Ising model on the simple cubic lattice, with J₁, J₂, J₃, W and h

The infinite simple cubic lattice consists of the integer points (x, y, z), with metric R² = x² + y² + z². Each site has a spin σ = ±1, and H = Σ J σᵢσⱼ + Σ W σᵢσⱼσₖ − Σ h σᵢ, counting each pair once, with couplings labelled by symmetry class. W acts on every image of the straight row (0,0,0), (1,0,0), (2,0,0) (3 per site).

class | R² | example | pairs per site
1 | 1 | (0,0,0) to (1,0,0) | 3
2 | 2 | (0,0,0) to (1,1,0) | 6
3 | 3 | (0,0,0) to (1,1,1) | 4

Bound the ground-state energy per site, E₀, for (J₁, J₂, J₃, W, h) = (4, 1, 1, 1, 24), (6, 2, 1, 1, 56), (3, 1, 1, −1, 31), (12, 8, 2, −1, 60) and (10, 7, 5, −1, 110).

With spatial averages M = ⟨σ⟩, C = ⟨σᵢσⱼ⟩ and T = ⟨σᵢσⱼσₖ⟩, the energy per site is E = 3J₁C₁ + 6J₂C₂ + 4J₃C₃ + 3WT − hM. An inequality that holds in every state of a small cluster can be averaged over all the cluster's symmetry images. That makes it a linear constraint on these moments in any configuration, periodic or not. Below, a, b, c, … are the values on a cluster's sites, in order, and brackets give the classes of their pairs. Each step adds a constraint that the last optimum violates, and minimizes E again. The steps were picked from a wider search, with the final certificate known.

For (4, 1, 1, 1, 24), E = −24M + 12C₁ + 6C₂ + 4C₃ + 3T. Term by term, E ≥ −49 at the moments (M, C₁, C₂, C₃, T) = (1, −1, −1, −1, −1).
On the pair a (0,0,0), b (1,0,0) [in class 1], L₁ = ⟨(1−a)(1−b)⟩ = 1 − 2M + C₁ ≥ 0. It was −2 at the last optimum; now linear programming gives E ≥ −25 at (1, 1, −1, −1, −1).
On (0,0,0), (1,1,1) [in class 3], L₂ = ⟨(1−a)(1−b)⟩ = 1 − 2M + C₃ ≥ 0. It was −2, but (0, −1, −1, −1, −1) still reaches −25.
On the equilateral triangle a (1,0,0), b (0,1,0), c (0,0,1) [all pairs in class 2], ⟨(a+b+c)²⟩ = 3 + 6C₂ ≥ 1, as the sum is odd, so L₃ = 1 + 3C₂ ≥ 0. It was −2; now E ≥ −21 at (0, −1, −1/3, −1, −1).
On (0,0,0), (1,0,0), (0,1,0) [ab, ac in class 1; bc in 2], (a+b+c)² ≥ 1 gives L₄ = 1 + 2C₁ + C₂ ≥ 0. It was −4/3; now E ≥ −55/3 at (1/3, −1/3, −1/3, −1/3, −1).
On the square a (0,0,0), b (1,0,0), c (0,1,0), d (1,1,0) [ab, ac, bd, cd in 1; ad, bc in 2], ⟨(a+b+c+d−1)²⟩ = 5 − 8M + 8C₁ + 4C₂ ≥ 1, so L₅ = 1 − 2M + 2C₁ + C₂ ≥ 0. It was −2/3; now E ≥ −47/3 at (2/3, 1/3, −1/3, 1/3, −1).
On (0,0,0), (1,0,0), (2,0,0), add these lines, whose means follow the arrows:
  −(a + c) → −2M
  −(ab + bc) → −2C₁
  2abc → 2T
Over 2³ states the least sum is −2, so L₆ = 1 − M − C₁ + T ≥ 0. It was −1; now E ≥ −43/3 at (1/3, −1/3, 1/3, −1/3, −1).
On a (−1,0,0), b (0,0,0), c (1,0,0), d (0,1,1), add:
  −(a + c) − 2(b + d) → −6M
  ab + bc → 2C₁
  2bd → 2C₂
  2(ad + cd) → 4C₃
  2abc → 2T
Over 2⁴ states the least sum is −4, so L₇ = 2 − 3M + C₁ + C₂ + 2C₃ + T ≥ 0. It was −2/3; now E ≥ −27/2 at (1/2, 0, 0, 0, −1/2).
On the centred square a (0,−1,0), b (−1,0,0), c (0,0,0), d (1,0,0), e (0,1,0), add:
  −3(a + b + d + e) − 4c → −16M
  ac + bc + cd + ce → 4C₁
  2(ab + ad + be + de) → 8C₂
  2(ace + bcd) → 4T
Over 2⁵ states the least sum is −8, so L₈ = 2 − 4M + C₁ + 2C₂ + T ≥ 0. It was −1/2; now E ≥ −13 at (3/7, −1/7, 1/7, −1/7, −3/7).
The certificate is E + 13 = 5L₁ + 2L₅ + 2L₇ + L₈, in which no term is negative. From above, a search of periodic cells suggests σ = −1 only where x + y − z ≡ 0 mod 3 (3-site cell). Per cell 6 of 9, 6 of 18 and 6 of 12 pairs are antiparallel, and the moments are (1/3, −1/3, 1/3, 0, −1), so E₀ = −13.
Relative to the ordering energy (a uniformly random configuration’s energy minus this one’s), 13, the gap went 277%, 92%, 92%, 62%, 41%, 21%, 10%, 3.8%, 0, and dropping one constraint reopens it to 15% (L₁), 10% (L₅), 10% (L₇) or 3.8% (L₈). The simpler choice of σ = −1 only where x + y + z ≡ 0 mod 2 (2-site cell, rock-salt order) has moments (0, −1, 1, −1, 0), so the certificate's nonzero term is L₈ = 3, and it lies 3 above the lower bound.

For (6, 2, 1, 1, 56), E = −56M + 18C₁ + 12C₂ + 4C₃ + 3T. With L₁ to L₈, E ≥ −31 at (1, 1, 0, 1, 1).
On (0,0,0), (1,1,0) [in class 2], L₉ = ⟨(1−a)(1−b)⟩ = 1 − 2M + C₂ ≥ 0. It was −1; now E ≥ −28 at (1/2, 0, 0, 0, 0).
On a (0,0,0), b (1,0,0), c (0,1,0), d (1,1,0), e (0,0,1), f (1,0,1) [ab, ac, ae, bd, bf, cd, ef in 1; ad, af, bc, be, ce, df in 2; cf, de in 3], ⟨(a+b+c+d+e+f−3)²⟩ = 15 − 36M + 14C₁ + 12C₂ + 4C₃ ≥ 1, so L₁₀ = 7 − 18M + 7C₁ + 6C₂ + 2C₃ ≥ 0. It was −2; now E ≥ −26 at (2/3, 1/3, 1/3, 1/3, 0).
On a (0,0,0), b (1,0,0), c (0,1,0), d (1,1,0), e (0,0,1), f (1,0,1), g (0,1,1) [ab, ac, ae, bd, bf, cd, cg, ef, eg in 1; ad, af, ag, bc, be, ce, df, dg, fg in 2; bg, cf, de in 3], ⟨(a+b+c+d+e+f+g−4)²⟩ = 23 − 56M + 18C₁ + 18C₂ + 6C₃ ≥ 1, so L₁₁ = 11 − 28M + 9C₁ + 9C₂ + 3C₃ ≥ 0. It was −2/3; now E ≥ −51/2 at (1/2, 0, 1/4, 1/4, −1/2).
The certificate is E + 51/2 = (65/8)L₁ + 3L₆ + (7/8)L₁₀ + (3/4)L₁₁. Take σ = −1 only at (0,0,0), (2,1,0), (1,2,0), (1,0,1), (3,1,1), (0,2,1), (1,1,2), (0,1,3), with periods (2,2,2), (2,−2,2), (−2,2,2) (32-site cell). Per cell 48 of 96, 72 of 192 and 48 of 128 pairs are antiparallel, which matches the optimum, so E₀ = −51/2.
Relative to the ordering energy, 51/2, the gap went 22%, 9.8%, 2.0%, 0, and dropping one constraint reopens it to 23% (L₁), 4.8% (L₆), 0.61% (L₁₀) or 2.0% (L₁₁). The simpler choice of σ = −1 only where x + 2y − z ≡ 0 mod 5 (5-site cell) has moments (3/5, 1/5, 1/3, 2/5, −1/5), so the certificate's nonzero terms are L₁₀ = 2/5 and L₁₁ = 1/5, and it lies (7/8)·(2/5) + (3/4)·(1/5) = 1/2 above the lower bound.

For (3, 1, 1, −1, 31), E = −31M + 9C₁ + 6C₂ + 4C₃ − 3T. With L₁ to L₁₁, E ≥ −17 at (5/7, 3/7, 3/7, 3/7, 1).
On the sites of L₆, add:
  −(a + c) → −2M
  ab + bc → 2C₁
  −2abc → −2T
Over 2³ states the least sum is −2, so L₁₂ = 1 − M + C₁ − T ≥ 0. It was −2/7; now E ≥ −113/7 at (5/7, 3/7, 3/7, 3/7, 5/7).
On the cube a (0,0,0), b (1,0,0), c (0,1,0), d (1,1,0), e (0,0,1), f (1,0,1), g (0,1,1), k (1,1,1) [ab, ac, ae, bd, bf, cd, cg, dk, ef, eg, fk, gk in 1; ad, af, ag, bc, be, bk, ce, ck, df, dg, ek, fg in 2; ak, bg, cf, de in 3], ⟨(a+b+c+d+e+f+g+k−5)²⟩ = 33 − 80M + 24C₁ + 24C₂ + 8C₃ ≥ 1, so L₁₃ = 4 − 10M + 3C₁ + 3C₂ + C₃ ≥ 0. It was −1/7; now E ≥ −16 at (3/4, 1/2, 1/2, 1/2, 3/4).
The certificate is E + 16 = 3L₁ + 3L₂ + 3L₉ + 3L₁₂ + L₁₃. Take σ = −1 only at (0,0,0), with periods (2,0,0), (0,2,0), (0,0,2) (8-site cell). Per cell 6 of 24, 12 of 48 and 8 of 32 pairs are antiparallel, which matches the optimum, so E₀ = −16.
Relative to the ordering energy, 16, the gap went 6.3%, 0.89%, 0, and dropping one constraint reopens it to 6.3% (L₁), 24% (L₂), 6.3% (L₉), 4.7% (L₁₂) or 0.89% (L₁₃). For general couplings the multipliers are (3W + 3h − 6J₁ − 36J₂ − 24J₃)/4 on L₁, (8J₃ + h − 6J₁ − 12J₂ − 3W)/4 on L₂, (3h − 18J₁ − 12J₂ − 24J₃ − 9W)/4 on L₉, −3W on L₁₂ and (6J₁ + 12J₂ + 8J₃ + 3W − h)/4 on L₁₃. Varying h alone, the proof holds for 27 ≤ h ≤ 35. Below 27 the structure is beaten by σ = −1 only at (0,0,0), with periods (1,0,1), (1,0,−1), (0,2,0) (4-site cell), with moments (1/2, 0, 1/3, 0, 1/2). Above 35 it is beaten by σ = +1 everywhere, with moments (1, 1, 1, 1, 1).

For (12, 8, 2, −1, 60), E = −60M + 36C₁ + 48C₂ + 8C₃ − 3T. With L₁ to L₁₃, E ≥ −814/21 at (2/21, −5/21, −1/3, −17/21, 2/3).
On the regular tetrahedron a (0,0,0), b (1,1,0), c (1,0,1), d (0,1,1) [all pairs in class 2], ⟨(a+b+c+d−1)²⟩ = 5 − 8M + 12C₂ ≥ 1, so L₁₄ = 1 − 2M + 3C₂ ≥ 0. It was −4/21; now E ≥ −38 at (0, −1/3, −1/3, −1, 2/3).
On the sites of L₁₁, ⟨(a+b+c+d+e+f+g−2)²⟩ = 11 − 28M + 18C₁ + 18C₂ + 6C₃ ≥ 1, so L₁₅ = 5 − 14M + 9C₁ + 9C₂ + 3C₃ ≥ 0. It was −4; now E ≥ −82/3 at (0, −1/3, −1/3, 1/3, 2/3).
On the centred octahedron a (0,0,−1), b (0,−1,0), c (−1,0,0), d (0,0,0), e (1,0,0), f (0,1,0), g (0,0,1), add:
  −3(a + b + c + e + f + g) → −18M
  3(ad + bd + cd + de + df + dg) → 18C₁
  2(ab + ac + ae + af + bc + be + bg + cf + cg + ef + eg + fg) → 24C₂
  −2(adg + bdf + cde) → −6T
Over 2⁷ states the least sum is −14, so L₁₆ = 7 − 9M + 9C₁ + 12C₂ − 3T ≥ 0. It was −2; now E ≥ −239/9 at (1/3, −1/9, −1/9, 5/9, 5/9).
On the sites of L₁₃, ⟨(a+b+c+d+e+f+g+k−3)²⟩ = 17 − 48M + 24C₁ + 24C₂ + 8C₃ ≥ 1, so L₁₇ = 2 − 6M + 3C₁ + 3C₂ + C₃ ≥ 0. It was −1/9; now E ≥ −105/4 at (1/4, −1/6, −1/6, 1/2, 5/12).
The certificate is E + 105/4 = (3/2)L₅ + (7/2)L₁₄ + (7/4)L₁₅ + L₁₆ + (11/4)L₁₇. Take σ = −1 only at (0,0,0), (0,0,1), (0,0,3), with periods (2,0,0), (0,2,0), (1,1,2) (8-site cell). Per cell 14 of 24, 28 of 48 and 8 of 32 pairs are antiparallel, which matches the optimum, so E₀ = −105/4.
Relative to the ordering energy, 105/4, the gap went 48%, 45%, 4.1%, 1.2%, 0, and dropping one constraint reopens it to 1.9% (L₅), 6.7% (L₁₄), 6.7% (L₁₅), 4.1% (L₁₆) or 1.2% (L₁₇). As C₁ = −1/6 + (1/2)L₅ − (1/6)L₁₄ + (1/6)L₁₅ − (1/2)L₁₇, any configuration within ε of E₀ has −1/6 − (2/11)ε ≤ C₁ ≤ −1/6 + (1/3)ε.

For (10, 7, 5, −1, 110), E = −110M + 30C₁ + 42C₂ + 20C₃ − 3T. With L₁ to L₁₇, E ≥ −95/2 at (1/2, 1/3, 0, 0, 5/6).
On a (0,−1,0), b (−1,0,0), c (0,0,0), d (1,0,0), e (0,1,0), f (0,0,1), add:
  6c − 5(a + b + d + e) − 6f → −20M
  −(ac + bc + cd + ce) − 2cf → −6C₁
  2(ab + ad + af + be + bf + de + df + ef) → 16C₂
  −2(ace + bcd) → −4T
Over 2⁶ states the least sum is −14, so L₁₈ = 7 − 10M − 3C₁ + 8C₂ − 2T ≥ 0. It was −2/3; now E ≥ −1215/26 at (1/2, 11/39, 2/39, 0, 61/78).
On a (−1,0,0), b (0,0,0), c (1,0,0), d (0,1,0), e (0,0,1), f (−1,1,1), g (0,1,1), k (1,1,1), add:
  −4(b + g) − 5(a + c + f + k) − 8(d + e) → −44M
  2(bd + be + dg + eg) + ab + bc + fg + gk → 12C₁
  4de + 2(ad + ae + af + cd + ce + ck + df + dk + ef + ek) → 24C₂
  2(ag + bf + bk + cg) → 8C₃
  −2(abc + fgk) → −4T
Over 2⁸ states the least sum is −20, so L₁₉ = 5 − 11M + 3C₁ + 6C₂ + 2C₃ − T ≥ 0. It was −5/39; now E ≥ −93/2 at (1/2, 1/3, 0, 0, 1/2).
The certificate is E + 93/2 = 7L₂ + (19/4)L₁₃ + L₁₄ + (9/4)L₁₇ + 3L₁₉. Take σ = −1 only at (0,0,0), with periods (1,0,0), (0,2,0), (0,0,2) (4-site cell). Per cell 4 of 12, 12 of 24 and 8 of 16 pairs are antiparallel, which matches the optimum, so E₀ = −93/2.
Relative to the ordering energy, 93/2, the gap went 2.2%, 0.50%, 0, and dropping one constraint reopens it to 15% (L₂), 0.67% (L₁₇) or 0.50% (L₁₉). Dropping just L₁₃ or L₁₄ costs nothing. For general couplings the multipliers are 4J₃ + 3W − J₁ on L₂, (3W + h − 2J₁ − 4J₂ − 8J₃)/4 on L₁₃, 2J₂ + 3W − J₁ on L₁₄, (6J₁ + 4J₂ + 8J₃ + 9W − h)/4 on L₁₇ and −3W on L₁₉. Varying h alone, the proof holds for 91 ≤ h ≤ 119.

The searches whose results were kept took 1 s.